Partition function of an Ising spin glass on a bipyramid over a 6-gon

Spins σ = ±1 on sites a to h have H = −ΣJσσ′ over 18 bonds.
J = 1: ab, ad, ae, af, ag, bc, bg, bh, cd, de, dh, ef, fg, fh, gh
J = −1: ac, ch, eh
Bound ln Z at kT = 2.

Bounds are rounded outwards (lower ones down, upper ones up), and the gaps between them come from the printed numbers.

As a trial state, keep only the tree ad, ag, bg, ch, de, fg, gh. Correlations multiply along it, with t = tanh(1/2) = 0.4621, so the other bonds' J⟨σσ⟩ are: ab via g, t²; ac via gh, t³; ae via d, t²; af via g, t²; bc via gh, −t³; bh via g, t²; cd via hga, −t⁴; dh via ag, t³; ef via dag, t⁴; eh via dag, −t⁴; fh via g, t². Gibbs–Bogoliubov adds (5t² + t³ − t⁴)/T to 8 ln 2 + 7 ln cosh(1/2), so ln Z ≥ 6.946. Retuning the tree's correlations gives 7.733, with ag moving most, to 0.95.

If a random tree contains each bond with probability ρ, then H is the mean of tree models with couplings J/ρ, and convexity bounds ln Z from above. With the three trees
ac, ad, ag, bh, de, dh, ef
ad, af, ag, bg, ch, eh, gh
ab, ae, bc, bh, cd, fg, fh
equally likely, ln Z ≤ 8 ln 2 + 5 ln cosh(3/2) + 2 ln cosh(3/4) ≤ 10.339. Over all 8,100 spanning trees, ρ is the effective resistance: 67/180 on ab, ac, ad, ae, af, ag, bh, ch, dh, eh, fh, gh; 19/45 on bc, bg, cd, de, ef, fg. That gives 10.215.

Any n sites can hold Σρ ≤ n − 1, and within that limit the best ρ evens out |J|/ρ. The densest part is the whole graph, with Σ|J| = 18 for seven tree bonds. So ln Z ≤ 8 ln 2 + 7 ln cosh(9/7) ≤ 10.209, whatever the signs.

Splitting Z by the relative signs of some spins merges them into one, which feels the sum of their fields. Each line bounds one branch's ln Z with its own best ρ, after any constant ΣJσσ′/T among the merged spins.
a = h: field 2b − 2c + 2d + 2f + 2g; 7 ln 2 + 5 ln cosh(7/5) + ln cosh(1) ≤ 9.1153
a = −h: field 2e; 7 ln 2 + ln cosh(1) + 5 ln cosh(3/5) ≤ 6.1365
a = h = c: field 3b + 3d + 2f + 2g; −1 + 6 ln 2 + 4 ln cosh(3/2) + ln cosh(1) ≤ 7.015
a = h = −c: field b + d + 2f + 2g; 1 + 6 ln 2 + 2 ln cosh(5/4) + ln cosh(1) + 2 ln cosh(3/4) ≤ 7.381
a = −h = c: field b + d + 2e; 6 ln 2 + 2 ln cosh(1) + 3 ln cosh(2/3) ≤ 5.649
a = −h = −c: field −b − d + 2e; 6 ln 2 + 2 ln cosh(1) + 3 ln cosh(2/3) ≤ 5.649
a = h = c = e: field 3b + 4d + 3f + 2g; −1 + 5 ln 2 + ln cosh(2) + 3 ln cosh(5/3) ≤ 6.8165
a = h = c = −e: field 3b + 2d + f + 2g; −1 + 5 ln 2 + 2 ln cosh(3/2) + 2 ln cosh(1) ≤ 5.0442
a = h = −c = e: field b + 2d + 3f + 2g; 1 + 5 ln 2 + 2 ln cosh(3/2) + 2 ln cosh(1) ≤ 7.0442
a = h = −c = −e: field b + f + 2g; 1 + 5 ln 2 + 3 ln cosh(1) ≤ 5.7671
a = −h = c = e: field b + 2d + f; 1 + 5 ln 2 + ln cosh(1) + 3 ln cosh(2/3) ≤ 5.5220
a = −h = c = −e: field b − f; −1 + 5 ln 2 + 3 ln cosh(2/3) ≤ 3.0882
a = −h = −c = e: field −b + f; 1 + 5 ln 2 + 3 ln cosh(2/3) ≤ 5.0882
a = −h = −c = −e: field −b − 2d − f; −1 + 5 ln 2 + ln cosh(1) + 3 ln cosh(2/3) ≤ 3.5220
The table sums Z over these branches and those of further splits, giving each its own retuned tree for the lower bound. The spins are picked greedily for the upper bound, in an untimed search. Gaps are relative to ln Z − 8 ln 2, which by enumeration is 2.401.
spins merged | ln Z ≥ | ln Z ≤ | gap | time
ah | 7.833 | 9.165 | 55% | 0.06 s
ahc | 7.881 | 8.098 | 9.0% | 0.1 s
ahce | 7.923 | 8.007 | 3.5% | 0.2 s
ahceg | 7.946 | 7.947 | 0.042% | 0.02 s

Of twelve rings of 3 bonds, abc, acd, bch, cdh, deh and efh are frustrated; of 27 rings of 4 bonds, 9 are frustrated. Enumeration gives the levels −12 (×4), −8 (×12), −4 (×60), 0 (×104), … and ln Z = 7.946. Bethe's choice ρ = 1 gives 7.707, which the bounds already show to be too low. At other temperatures, without branching, ln Z is bounded as follows.
T | tree ≥ | exact | reweighted ≤
8 | 5.61 | 5.69 | 5.91
4 | 5.90 | 6.13 | 6.91
1 | 13.41 | 13.44 | 18.74
1/2 | 25.38 | 25.39 | 36.70